A few dressed operators in place of all of T1 and T2: 10 electrons in 8 orbitals of nitromethane with its C–H5, C–H6 and C–H7 bonds stretched to 1.65 Å

Nitromethane (CH₃NO₂, SMILES C[N+](=O)[O-], with its heavy atoms numbered from the left), with its C–H5, C–H6 and C–H7 bonds stretched from 1.09 to 1.65 Å. Bond lengths in Å: N–O3 1.21. We keep 10 electrons in 8 localized RHF/6-31G orbitals, and freeze the other 22. Filled in the mean field: 1 = s(O3), 2 = σ(C–H5), 3 = σ(C–H6), 4 = σ(C–H7), 5 = π(N–O3). Empty: 6 = σ*(C–H5), 7 = σ*(C–H6), 8 = σ*(C–H7).

H = Σ h_pq E_pq + ½ Σ (pq|rs)(E_pq E_rs − δ_qr E_ps), where E_pq = a_p†a_q + b_p†b_q, and a and b annihilate up and down electrons. Our bounds are for this finite model, defined by these rounded integrals, with h_pq = h_qp, (pq|rs) = (qp|rs) = (rs|pq) and all others zero. Repulsion integrals under 15 were replaced by their mean field. All energies are in millihartree.
h11 = −4097, h22 = −3207, h33 = −3280, h44 = −3145, h55 = −3615, h66 = −2782, h77 = −2826, h88 = −2734, h12 = −1, h13 = −7, h14 = 1, h23 = −128, h24 = −128, h25 = 50, h26 = −482, h27 = −7, h28 = −7, h34 = −141, h35 = −24, h36 = −41, h37 = −427, h38 = −12, h45 = −22, h46 = −41, h47 = −12, h48 = −503, h56 = −88, h58 = 57, h67 = 24, h68 = 24, h78 = 22
(11|11) = 859, (11|22) = 185, (11|33) = 205, (11|44) = 166, (11|55) = 620, (11|66) = 181, (11|77) = 198, (11|88) = 171, (22|22) = 530, (22|33) = 333, (22|44) = 333, (22|55) = 215, (22|66) = 519, (22|77) = 327, (22|88) = 327, (33|33) = 544, (33|44) = 333, (33|55) = 224, (33|66) = 330, (33|77) = 526, (33|88) = 328, (44|44) = 544, (44|55) = 196, (44|66) = 330, (44|77) = 328, (44|88) = 526, (55|55) = 603, (55|66) = 209, (55|77) = 218, (55|88) = 199, (66|66) = 552, (66|77) = 325, (66|88) = 325, (77|77) = 554, (77|88) = 323, (88|88) = 554
(15|15) = 90, (23|23) = 17, (24|24) = 17, (26|26) = 159, (27|27) = 16, (28|28) = 16, (34|34) = 17, (36|36) = 17, (37|37) = 162, (38|38) = 18, (46|46) = 17, (47|47) = 18, (48|48) = 162, (67|67) = 15, (68|68) = 15, (78|78) = 16
(11|26) = 22, (11|48) = 28, (11|56) = 31, (11|58) = −20, (22|23) = 25, (22|24) = 25, (22|26) = 19, (22|36) = 29, (22|37) = 88, (22|38) = −15, (22|46) = 29, (22|47) = −15, (22|48) = 88, (22|78) = −28, (33|23) = 20, (33|26) = 90, (33|27) = 28, (33|28) = −15, (33|34) = 22, (33|37) = 24, (33|47) = 31, (33|48) = 89, (33|68) = −25, (44|24) = 20, (44|26) = 90, (44|27) = −15, (44|28) = 28, (44|34) = 22, (44|37) = 89, (44|38) = 31, (44|48) = 24, (44|67) = −25, (55|26) = 29, (55|37) = 24, (55|48) = 34, (55|56) = 27, (55|58) = −17, (66|23) = 18, (66|24) = 18, (66|25) = 15, (66|26) = −17, (66|36) = 25, (66|37) = 92, (66|46) = 25, (66|48) = 92, (66|56) = −18, (66|78) = −24, (77|26) = 92, (77|27) = 25, (77|37) = −16, (77|38) = −15, (77|47) = 28, (77|48) = 92, (77|68) = −21, (88|26) = 92, (88|28) = 25, (88|37) = 92, (88|38) = 28, (88|47) = −15, (88|48) = −16, (88|67) = −21
(23|26) = 17, (23|37) = 18, (24|26) = 17, (24|48) = 18, (26|37) = 46, (26|48) = 46, (34|37) = 21, (34|48) = 21, (37|48) = 45, (37|78) = −15, (48|78) = −15

Can we bound the energy E of the lowest singlet to within 1 with a few well-chosen sums of cubic operators? The variational 2-RDM (two-electron reduced density matrix) lower bound, or bootstrap, is a semidefinite program. Its unknowns are the one- and two-body moments (expectation values), and it minimizes ⟨H⟩ under conditions that the true state meets. The moments that it finds, the minimizer, need not be those of any state. They can be taken real, and averaged over spin rotations. We start with the sum rules ⟨N⟩ = 10, ⟨E_pq N⟩ = 10⟨E_pq⟩ and ⟨S²⟩ = 0, and with ⟨O†O⟩ ≥ 0 for every O that removes two electrons (the P condition), adds two (Q) or moves one (G). The three-index conditions T1 and T2 are large, so we impose them only on a few chosen operators, such as eigenvectors of their matrices at the current minimizer. Each can give a separate inequality, or a row of a small matrix, which covers their combinations too. At each step we try further conditions, shortlist them by their results, and from that list keep the cheapest that meets the target, or else the cheapest that gains at least two thirds as much as the best.

For orbital 1, say, α1 = a1†a1, β1 = b1†b1, α1′ = 1 − α1, n1 = E11, m1 = 2 − n1, S1 is its spin, and d1 projects on double occupation. A configuration lists the number of electrons in each orbital. The upper bound comes from a trial state, here the lowest singlet eigenvector, at −20756.26. Its main configurations, with their weights rounded down, are 22222000 88.4%, 22202002 3.3%, 22022020 3.3%, 20222200 3.1%, 21212101 0.18%, 21122110 0.18%. Numbers are computed in floating point unless they are called proved. Proved bounds are rounded outwards. Unproved energies and gains can be off by 1 in their last digit, as we round them so that they add up. Working uses the printed numbers, an expectation value given without working uses the unrounded moments, and a 0 may be a small number rounded.

Step 1. P, Q and G give −20764.55, which leaves a gap of 8.29. We show a few of the moments, rounded, in units of 10⁻⁴. We mostly pick ones that differ a lot from the trial state's, or that a test below depends on.
moment | meaning | trial state | minimizer
m2m3 | holes in σ(C–H5) times holes in σ(C–H6) | 102 | 488
m2m4 | holes in σ(C–H5) times holes in σ(C–H7) | 102 | 490
m3n8 | holes in σ(C–H6) times electrons in σ*(C–H7) | 122 | 539
m4n7 | holes in σ(C–H7) times electrons in σ*(C–H6) | 122 | 539
n7n8 | electrons in σ*(C–H6) times electrons in σ*(C–H7) | 96 | 567
E62² | a pair from σ(C–H5) to σ*(C–H5) | −3642 | −3867
E84² | a pair from σ(C–H7) to σ*(C–H7) | −3730 | −3900
Against the trial state, the minimizer changes the terms of H that move no electrons by +14.2. Among the others, it saves most on moving a pair from σ(C–H5) to σ*(C–H5) (−3.6), then a pair from σ(C–H7) to σ*(C–H7) (−2.7), then a pair from σ(C–H6) to σ*(C–H6) (−2.7).
With K = n6 + n7 + n8 electrons excited, ⟨K(K − 1)⟩/⟨K⟩ would be 1 for double excitations alone. It is 1.17 in the trial state and 1.98 in the minimizer, whose excitations come in larger bunches.

Erdahl's T1 condition is ⟨O†O + OO†⟩ ≥ 0 for any sum O of products of three annihilators. The three-body terms cancel. T2 is like T1, but for products of a creator followed by two annihilators.
We count one eigenvector for each spin multiplet, and mark the quartets with a star. T1's lowest eigenvalues are −140, −130, −120, −109, −104, −102, −99, −80, −73, −71, −69*, −69*, −67, −59. T2's lowest eigenvalues are −240, −229, −226, −204, −192, −191, −189, −185, −175, −171, −160, −152, −149, −145. The lowest eigenvector of T2 begins 0.27 b6†b6b2 + 0.26 a2†b2a2 + 0.23 a6†a6b2 + 0.20 a6†b6a6 − 0.20 a2†b6a2. These terms carry 27% of its weight, and on their own give ⟨O†O + OO†⟩ = 1161, so the small terms are what makes it negative.

To find the numbered tests, we scan thousands of simple three-index inequalities at the minimizer, and pick a few that it breaks, favouring short ones with a large estimated gain.

(1) This tests the amplitude for moving an electron from σ(C–H7) to σ*(C–H6) with the T2 operators u = a2†a3a7, v = a2†a4a8 and w = a2†a3a4, writing (u,v) for ⟨u†v + vu†⟩.
(u,u) = ⟨α2′α3α7 + α2α3′α7′⟩ = ⟨α3′ − α2′α3′ + α2′α7 − α3′α7⟩ = 458 − 124 + 132 − 442 = 24
(v,v) = ⟨α2′α4α8 + α2α4′α8′⟩ = ⟨α4′ − α2′α4′ + α2′α8 − α4′α8⟩ = 459 − 124 + 132 − 444 = 23
(w,w) = ⟨α2′α3α4 + α2α3′α4′⟩ = ⟨α2′ − α2′α3′ − α2′α4′ + α3′α4′⟩ = 454 − 124 − 124 + 113 = 319
(u,v) = ⟨a4†a8†a7a3⟩ = 6
(u,w) = ⟨a7†a4α2′ − a7†a4α3′⟩ = −106 − 9 = −115
(v,w) = ⟨−a8†a3α2′ + a8†a3α4′⟩ = −(−106) + 9 = 115
For O = 2u − 2v + w, (O,O) = 4(24) + 4(23) + 319 − 8(6) + 4(−115) − 4(115) = −461, which is impossible. The trial state gives 387. Mixing in 461/848 ≈ 54% of the trial state would repair it, so alone it can close at most that much of the gap.

T2′ extends T2 by letting each of its two squares add its own single annihilators, on any of the same orbitals, to O. Three sets in braces give the orbitals for each of O's three factors. Eigenvectors halfway to the trial state are taken at the mean of its moments and the minimizer's. Hastings's perturbative operators are [T, a_p] for empty p and [T†, a_p] for filled p, where T = ½ Σ (pi|qj) E_pi E_qj/(ε_i + ε_j − ε_p − ε_q), over filled i, j and empty p, q, has the double excitations of first-order perturbation theory, and ε is the diagonal of the Fock matrix.
A condition's cost is its number of Lagrange multipliers: one for an equation or inequality, and r(r + 1)/2 for each spin block with r rows, which makes 6304 for P, Q and G. Its gain is the rise in the bound when we add it and solve again.
To search for good orbitals for a type of condition, we estimate the gains of many choices, solve with up to three of the most promising, and list the best. Other candidates may just take the orbitals of a numbered test. In all we solve with 13 conditions, and list 12.
condition | cost | gain
lowest T2 eigenvector | 1 | 1.22
(1) alone | 1 | 0.49
12 lowest T1 eigenvectors as separate inequalities | 12 | 1.40
12 lowest T2 eigenvectors as separate inequalities | 12 | 1.73
12 lowest T1 eigenvectors as one matrix | 58 | 1.92
12 lowest T1 eigenvectors halfway to the trial state as one matrix | 67 | 2.94
12 lowest T2 eigenvectors as one matrix | 78 | 1.95
T2 on {2,8}†{3,8}{4,7} | 172 | 0.79
24 lowest T1 eigenvectors as one matrix | 192 | 2.73
T2′ on the perturbative operators | 253 | 0.02
24 lowest T2 eigenvectors as one matrix | 256 | 2.25
T2′ on the commutators [H, a_p] | 300 | 0.00
We keep the 12 lowest T1 eigenvectors halfway to the trial state as one matrix, and the gap falls to 5.35.

Step 2.
moment | meaning | trial state | minimizer
d7 | σ*(C–H6) doubly occupied | 385 | 416
m2n8 | holes in σ(C–H5) times electrons in σ*(C–H7) | 112 | 344
n7n8 | electrons in σ*(C–H6) times electrons in σ*(C–H7) | 96 | 339
S7·S8 | spin correlation of σ*(C–H6) and σ*(C–H7) | 0 | −26
E62² | a pair from σ(C–H5) to σ*(C–H5) | −3642 | −3783
⟨K(K − 1)⟩/⟨K⟩ is 1.63, against 1.17 in the trial state.

T1's lowest eigenvalues are −83, −79, −70, −58, −50, −50, −46, −43, −35, −34, −32*, −32*, −27, −23. T2's lowest eigenvalues are −138, −121, −120, −112, −108, −106, −105, −102, −99, −85, −84, −82, −80*, −76. The lowest eigenvector of T2 begins 0.21 a8†a8b4 + 0.20 a7†a7b3 + 0.19 a4†b4a4 + 0.19 a3†b3a3 + 0.17 b8†b8b4. These terms carry 19% of its weight, and on their own give ⟨O†O + OO†⟩ = 765.

(2) This tests the amplitude for moving two electrons from σ(C–H7) and σ*(C–H6) to σ(C–H6) and σ*(C–H7) with the T2 operators u = b7†a7a8, v = b3†a4a7 and w = b7†a2a8.
(u,u) = ⟨α7β7′α8 + α7′β7α8′⟩ = ⟨β7 − α7β7 + α7α8 − β7α8⟩ = 449 − 416 + 76 − 93 = 16
(v,v) = ⟨β3′α4α7 + β3α4′α7′⟩ = ⟨α4′ − β3′α4′ + β3′α7 − α4′α7⟩ = 447 − 76 + 410 − 81 = 700
(w,w) = ⟨α2β7′α8 + α2′β7α8′⟩ = ⟨α8 + α2′β7 − α2′α8 − β7α8⟩ = 450 + 83 − 89 − 93 = 351
(u,v) = ⟨a8†b3†b7a4⟩ = 117
(u,w) = ⟨−a7†a2β7 + a7†a2α8⟩ = −(−2) + (−78) = −76
(v,w) = 0
For O = 6u − v + w, (O,O) = 36(16) + 700 + 351 − 12(117) + 12(−76) − 2(0) = −689, which is impossible. The trial state gives 683. So alone it can close at most 689/1372 ≈ 50% of the gap.

We solve with 11 conditions, and list 10.
condition | cost | gain
lowest T2 eigenvector | 1 | 0.56
(2) alone | 1 | 0.07
12 lowest T1 eigenvectors as separate inequalities | 12 | 0.60
12 lowest T2 eigenvectors as separate inequalities | 12 | 0.75
12 lowest T1 eigenvectors as one matrix | 58 | 0.80
12 lowest T2 eigenvectors halfway to the trial state as one matrix | 67 | 1.23
12 lowest T2 eigenvectors as one matrix | 78 | 0.93
24 lowest T1 eigenvectors as one matrix | 192 | 1.15
12 lowest T1 eigenvectors in one matrix with those kept | 237 | 1.15
T2 on {2,8}†{3,4}{4,7,8} | 308 | 0.17
We keep the 12 lowest T2 eigenvectors halfway to the trial state as one matrix, and the gap falls to 4.12.

Step 3.
moment | meaning | trial state | minimizer
m2 | holes in σ(C–H5) | 775 | 846
m3 | holes in σ(C–H6) | 812 | 882
n6 | electrons in σ*(C–H5) | 771 | 847
E62² | a pair from σ(C–H5) to σ*(C–H5) | −3642 | −3757
E73² | a pair from σ(C–H6) to σ*(C–H6) | −3723 | −3819

T1's lowest eigenvalues are −43, −33, −32, −30, −24, −24, −21, −18, −17, −17*, −17*, −16, −13, −12. T2's lowest eigenvalues are −55, −50, −48, −47, −47, −46, −42, −40, −40*, −40, −39, −38, −36, −36*. The lowest eigenvector of T2 begins 0.24 a2†a7b2 + 0.22 a6†b6a6 + 0.22 a2†a8b2 + 0.21 a2†a3b2 + 0.21 a2†a4b2. These terms carry 24% of its weight, and on their own give ⟨O†O + OO†⟩ = 27.

We solve with 11 conditions, and list 10.
condition | cost | gain
lowest T2 eigenvector | 1 | 0.22
12 lowest T1 eigenvectors as separate inequalities | 12 | 0.43
12 lowest T2 eigenvectors as separate inequalities | 12 | 0.54
24 lowest T1 eigenvectors as separate inequalities | 24 | 0.50
12 lowest T1 eigenvectors as one matrix | 58 | 0.60
12 lowest T2 eigenvectors as one matrix | 67 | 0.65
12 lowest T1 eigenvectors in one matrix with those kept | 237 | 0.83
T2′ on the perturbative operators | 253 | 0.00
12 lowest T2 eigenvectors in one matrix with those kept | 256 | 0.87
T1 on {7,8}{3,4,7}{2,3,4,8} | 480 | 0.26
We keep the 12 lowest T1 eigenvectors as one matrix, and the gap falls to 3.52.

Step 4.
moment | meaning | trial state | minimizer
m2 | holes in σ(C–H5) | 775 | 832
n6 | electrons in σ*(C–H5) | 771 | 830
n7 | electrons in σ*(C–H6) | 818 | 868
E62² | a pair from σ(C–H5) to σ*(C–H5) | −3642 | −3765
E83E74 | electrons from σ(C–H6) to σ*(C–H7) and from σ(C–H7) to σ*(C–H6) | 547 | 850
Against the trial state, the minimizer changes the terms of H that move no electrons by +6.6. Among the others, it saves most on moving a pair from σ(C–H5) to σ*(C–H5) (−2.0), then two electrons from σ(C–H6) and σ(C–H7) to σ*(C–H6) and σ*(C–H7) (−1.6), then a pair from σ(C–H6) to σ*(C–H6) (−1.4).

T1's lowest eigenvalues are −16, −15, −14, −14, −13, −12, −10, −8.8, −8.3*, −8.0*, −7.9, −7.3, −6.7, −6.0. T2's lowest eigenvalues are −36, −31, −29, −25, −24, −23, −22, −21, −21, −20, −19, −18, −18, −17. The lowest eigenvector of T2 begins 0.41 a6†a6b2 + 0.39 b6†b6b2 + 0.29 a2†b2a2 + 0.22 a2†b6a6 + 0.18 a2†a7b2. These terms carry 49% of its weight, and on their own give ⟨O†O + OO†⟩ = 635.

We solve with 10 conditions, and list 9.
condition | cost | gain
12 lowest T1 eigenvectors as separate inequalities | 12 | 0.16
12 lowest T2 eigenvectors as separate inequalities | 12 | 0.36
24 lowest T1 eigenvectors as separate inequalities | 24 | 0.19
12 lowest T1 eigenvectors as one matrix | 58 | 0.30
12 lowest T2 eigenvectors as one matrix | 78 | 0.47
12 lowest T2 eigenvectors halfway to the trial state as one matrix | 78 | 0.68
12 lowest T2 eigenvectors in one matrix with those kept | 277 | 0.61
T2 on {3,4,7,8}†{3,7}{7,8} | 484 | 0.01
12 lowest T1 eigenvectors in one matrix with those kept | 511 | 0.70
We keep the 12 lowest T2 eigenvectors halfway to the trial state as one matrix, and the gap falls to 2.84.

Step 5.
moment | meaning | trial state | minimizer
m3 | holes in σ(C–H6) | 812 | 858
n6 | electrons in σ*(C–H5) | 771 | 817
n7 | electrons in σ*(C–H6) | 818 | 863
E73² | a pair from σ(C–H6) to σ*(C–H6) | −3723 | −3794
E73E84 | electrons from σ(C–H6) to σ*(C–H6) and from σ(C–H7) to σ*(C–H7) | −859 | −995

T1's lowest eigenvalues are −19, −19, −17, −14, −13, −12*, −12*, −12, −11, −9.9, −7.8, −7.3, −4.8, −4.4. T2's lowest eigenvalues are −28, −27, −25, −24, −23, −23, −22, −20, −20, −19, −18, −18, −17*, −17. The lowest eigenvector of T2 begins 0.25 a4†b4a4 − 0.21 a4†b8a4 − 0.21 a3†b3a3 − 0.20 a8†b8a4 + 0.19 a4†a8b4. These terms carry 23% of its weight, and on their own give ⟨O†O + OO†⟩ = 1451.

We solve with 10 conditions, and list 9.
condition | cost | gain
lowest T1 eigenvector | 1 | 0.10
lowest T2 eigenvector | 1 | 0.18
12 lowest T1 eigenvectors as separate inequalities | 12 | 0.22
12 lowest T2 eigenvectors as separate inequalities | 12 | 0.38
12 lowest T1 eigenvectors as one matrix | 58 | 0.35
12 lowest T2 eigenvectors as one matrix | 78 | 0.47
T2 on {2,4,6}†{2,4}{4,6} | 276 | 0.00
12 lowest T1 eigenvectors in one matrix with those kept | 511 | 0.72
12 lowest T2 eigenvectors in one matrix with those kept | 631 | 0.94
We keep the 12 lowest T1 eigenvectors in one matrix with those kept, and the gap falls to 2.12.

Step 6.
moment | meaning | trial state | minimizer
m2m3 | holes in σ(C–H5) times holes in σ(C–H6) | 102 | 169
m2n7 | holes in σ(C–H5) times electrons in σ*(C–H6) | 112 | 180
m2n8 | holes in σ(C–H5) times electrons in σ*(C–H7) | 112 | 178
E73² | a pair from σ(C–H6) to σ*(C–H6) | −3723 | −3787
E62E73 | electrons from σ(C–H5) to σ*(C–H5) and from σ(C–H6) to σ*(C–H6) | −906 | −1037

T1's lowest eigenvalues are −8.6, −7.6, −6.4, −5.5, −5.0, −4.3, −3.1*, −3.1*, −2.9, −2.6, −2.0*, −2.0, −2.0*, −1.5. T2's lowest eigenvalues are −25, −23, −20, −18, −18, −17, −16, −14, −13, −12, −11, −11, −10, −10*. The lowest eigenvector of T2 begins 0.42 b6†b6b2 + 0.34 a6†a6b2 + 0.28 a2†b2a2 + 0.23 a6†b6a6 − 0.23 b8†b6b2. These terms carry 48% of its weight, and on their own give ⟨O†O + OO†⟩ = 986.

condition | cost | gain
12 lowest T1 eigenvectors as separate inequalities | 12 | 0.10
12 lowest T2 eigenvectors as separate inequalities | 12 | 0.31
11 lowest T1 eigenvectors halfway to the trial state as one matrix | 38 | 0.18
12 lowest T1 eigenvectors as one matrix | 51 | 0.15
12 lowest T2 eigenvectors as one matrix | 78 | 0.38
24 lowest T2 eigenvectors as one matrix | 205 | 0.49
12 lowest T2 eigenvectors in one matrix with those kept | 631 | 0.61
12 lowest T1 eigenvectors in one matrix with those kept | 856 | 0.28
We keep the 24 lowest T2 eigenvectors as one matrix, and the gap falls to 1.63.

We stop here, at our limit of six steps.

These six additions cost 986, and fall short of the target. Leaving out each addition in turn would lose 0.00, 0.00, 0.00, 0.90, 0.79 and 0.49. For comparison, P, Q and G would leave 2.57 with all of T1 at a cost of 15792, or 0.27 with all of T2′ at a cost of 164856.

For the conditions that we kept, the Lagrange multipliers write H as a constant plus terms with nonnegative expectation values (a sum-of-squares certificate, too long to print). Rounding them and the trial state, checking in exact arithmetic and rounding the result outwards proves −20757.89 ≤ E ≤ −20756.25.
Evaluating the certificate in the trial state shows where the remaining gap is, rounded so as to add up: 0.03 in P, 0.15 in Q, 0.40 in G, 0.03 in step 2's addition, 0.21 in step 4's addition, 0.40 in step 5's addition and 0.41 in step 6's addition. The other conditions have under 0.01 each.